Lower bounds from smaller clusters, for α p p̄ K⁻ π⁻

Five point charges move in continuous three-dimensional space, with H = Σ pᵢ²/2mᵢ + Σᵢ<ⱼ qᵢqⱼ/rᵢⱼ and ħ = 1. Particles 1 to 5 are α, p, p̄, K⁻, π⁻, with charges +2, +1, −1, −1, −1 and masses 35.28, 8.88, 8.88, 4.672, 1.321 in muon masses, so that energies are in muonic hartree. Only Coulomb forces act, and nothing decays. E is the bottom of the spectrum, at zero total momentum. Labels such as 13 name groups of particles. Bound E by splitting H.

Bounds are rounded outwards (lower ones down, upper ones up), with each ν in the sums over pairs rounded down. Gaps, and percentages of them, come from the printed numbers.

If H is split into pieces, E is at least the sum of their ground energies. An attraction −g/r with kinetic energy νk²/2, where the momentum k is conjugate to the separation, has the ground energy −g²/(2ν). An isolated pair has ν = 1/mᵢ + 1/mⱼ:
attracting pairs | g | ν | energy alone
13 | 2 | 1/35.28 + 1/8.88 | −14.19
14 | 2 | 1/35.28 + 1/4.672 | −8.251
15 | 2 | 1/35.28 + 1/1.321 | −2.547
23 | 1 | 1/8.88 + 1/8.88 | −2.22
24 | 1 | 1/8.88 + 1/4.672 | −1.531
25 | 1 | 1/8.88 + 1/1.321 | −0.5750

Drop the repulsions (12, 34, 35, 45) and divide each particle's kinetic energy equally among its attractions. Rounded down, the pairs get ν₁₃ = 0.06575; ν₁₄ = 0.1164; ν₁₅ = 0.3879; ν₂₃ = 0.09384; ν₂₄ = 0.1445; ν₂₅ = 0.4160, so E ≥ −½[4/0.06575 + 4/0.1164 + 4/0.3879 + 1/0.09384 + 1/0.1445 + 1/0.4160] ≥ −62.747. Better, particle 1 gives all to 13; 2 gives 0.73 to 23 and 0.27 to 24; 3 gives all to 13; 4 gives 0.76 to 14 and 0.24 to 24; 5 gives 0.67 to 15 and 0.33 to 25. Then ν₁₃ = 0.1409; ν₁₄ = 0.1626; ν₁₅ = 0.5071; ν₂₃ = 0.08220; ν₂₄ = 0.08177; ν₂₅ = 0.2498, and E ≥ −½[4/0.1409 + 4/0.1626 + 4/0.5071 + 1/0.08220 + 1/0.08177 + 1/0.2498] ≥ −44.638.

At zero total momentum p₁ can be eliminated, and any combination Σcₙpₙ with cⱼ − cᵢ = 1 (and c₁ = 0) is conjugate to the separation of i and j. A semidefinite program picks
k₁₃ = 0.316p₂ + p₃ + 0.153p₄ + 0.192p₅, ν₁₃ = 0.134
k₁₄ = 0.212p₂ + 0.063p₃ + p₄ + 0.111p₅, ν₁₄ = 0.208
k₁₅ = 0.041p₂ + 0.011p₃ + 0.016p₄ + p₅, ν₁₅ = 0.548
k₂₃ = −0.783p₂ + 0.217p₃ − 0.115p₄ − 0.156p₅, ν₂₃ = 0.1189
k₂₄ = −0.543p₂ − 0.039p₃ + 0.457p₄ − 0.1p₅, ν₂₄ = 0.1369
k₂₅ = −0.115p₂ − 0.007p₃ − 0.014p₄ + 0.885p₅, ν₂₅ = 0.285
To three decimals, Σνk² is 0.141p₂² + 0.141p₃² + 0.241p₄² + 0.783p₅² + 0.057p₂·p₃ + 0.056p₂·p₄ + 0.057p₂·p₅ + 0.057p₃·p₄ + 0.056p₃·p₅ + 0.056p₄·p₅, and twice the kinetic energy is 0.141p₂² + 0.141p₃² + 0.242p₄² + 0.785p₅² + 0.057p₂·p₃ + 0.057p₂·p₄ + 0.057p₂·p₅ + 0.057p₃·p₄ + 0.057p₃·p₅ + 0.057p₄·p₅. Unrounded, the latter minus the former is positive semidefinite. So E ≥ −½[4/0.134 + 4/0.208 + 4/0.548 + 1/0.1189 + 1/0.1369 + 1/0.285] ≥ −37.803.

A triple can also keep part of a repulsion. Each takes a positive part of the kinetic form, which fixes its three ν (rounded here, with their shares of the isolated values; the rest of each is spent in triples that lack that pair). Its energy is at least inf (hφ)/φ for its Hamiltonian h and any φ > 0 (Barta). Here log φ is a polynomial of 255 terms in compactified distances, and Bernstein expansions verify the infimum. With optimized shares:
134: potential −0.86/r₁₃ − 1.12/r₁₄ + 1/r₃₄, with ν₁₃ = 0.05757 (41%), ν₁₄ = 0.09941 (41%), ν₃₄ = 0.10124 (31%). Its pair 13 alone would have −6.423, and the triple is above −6.7766.
135: potential −0.46/r₁₃ − 1.14/r₁₅ + 1/r₃₅, with ν₁₃ = 0.03347 (24%), ν₁₅ = 0.20144 (26%), ν₃₅ = 0.17954 (21%). Its pair 15 alone would have −3.226, and the triple is above −3.2565.
145: potential −0.32/r₁₄ − 0.66/r₁₅ + 0.59/r₄₅, with ν₁₄ = 0.04968 (20%), ν₁₅ = 0.20748 (26%), ν₄₅ = 0.17044 (18%). Its pair 15 alone would have −1.050, and the triple is above −1.0582.
245: potential −0.23/r₂₄ − 0.59/r₂₅ + 0.41/r₄₅, with ν₂₄ = 0.06332 (19%), ν₂₅ = 0.31837 (37%), ν₄₅ = 0.11228 (12%). Its pair 25 alone would have −0.5467, and the triple is above −0.5553.
123: potential −0.68/r₁₃ − 1/r₂₃ + 1.02/r₁₂, with ν₁₃ = 0.04988 (35%), ν₂₃ = 0.10788 (48%), ν₁₂ = 0.02101 (15%). Its pair 13 alone would have −4.635, and the triple is above −4.6743.
124: potential −0.56/r₁₄ − 0.77/r₂₄ + 0.82/r₁₂, with ν₁₄ = 0.09247 (38%), ν₂₄ = 0.17482 (54%), ν₁₂ = 0.01612 (11%). Its pair 14 alone would have −1.696, and the triple is above −1.7146.
125: potential −0.2/r₁₅ − 0.41/r₂₅ + 0.16/r₁₂, with ν₁₅ = 0.2332 (30%), ν₂₅ = 0.2734 (31%), ν₁₂ = 0.0016 (1.1%). Its pair 25 alone would have −0.3074, and the triple is above −0.3518.
No attraction goes to 234 or 235. So E ≥ −6.7766 − 3.2565 − 1.0582 − 0.5553 − 4.6743 − 1.7146 − 0.3518 ≥ −18.388.

From above, 300 correlated Gaussians give E ≤ −17.489, in ball arithmetic. Relative to that energy:
pieces | E ≥ | gap | seconds
pairs, equal shares | −62.747 | 259% | –
pairs, tuned shares | −44.638 | 155% | –
pairs, mixed momenta | −37.803 | 116% | 0.07
triples | −18.388 | 5.1% | 250
Thus −18.388 ≤ E ≤ −17.489, from the row for triples. Triples close 96% of the gap that pairs leave.

The rest is uncertified. The triples' own trial energies add up to −18.213, so up to about 19% of their gap comes from bounding them, and the rest from the splitting. With the repulsions dropped, the best triples would give about −36.8. In the Gaussian state the repulsion is 0.0378 (12), 4.51 (34), 0.0189 (35) and 0.0189 (45), or 23% of the pairs' gap of 20.314. Each triple's mean in that state exceeds its bound. The last column is the loss, relative to |E|, of the best splitting without that triple and its copies.
triple | mean | excess, over all copies | loss without it
134 | −6.5165 | 0.2601 | 28%
135 | −3.0607 | 0.1958 | 7.6%
145 | −0.9101 | 0.1481 | 2.5%
245 | −0.4539 | 0.1014 | 1.7%
123 | −4.6078 | 0.0665 | 18%
124 | −1.6503 | 0.0643 | 10%
125 | −0.2903 | 0.0615 | 0.62%

The relaxations' optimal ⟨1/r⟩, beside the Gaussian state's:
pairs | coupling | pairs' optimum | triples' optimum | Gaussians
12 | +2 | dropped | 0.99 | 0.0189
13 | −2 | 14.9 | 13 | 13.6
14 | −2 | 9.62 | 5.1 | 5.61
15 | −2 | 3.65 | 1.2 | 0.0189
23 | −1 | 8.41 | 1.4 | 0.0189
24 | −1 | 7.30 | 1.8 | 0.0189
25 | −1 | 3.51 | 1.5 | 1.15
34 | +1 | dropped | 3.5 | 4.51
35 | +1 | dropped | 0.89 | 0.0189
45 | +1 | dropped | 0.51 | 0.0189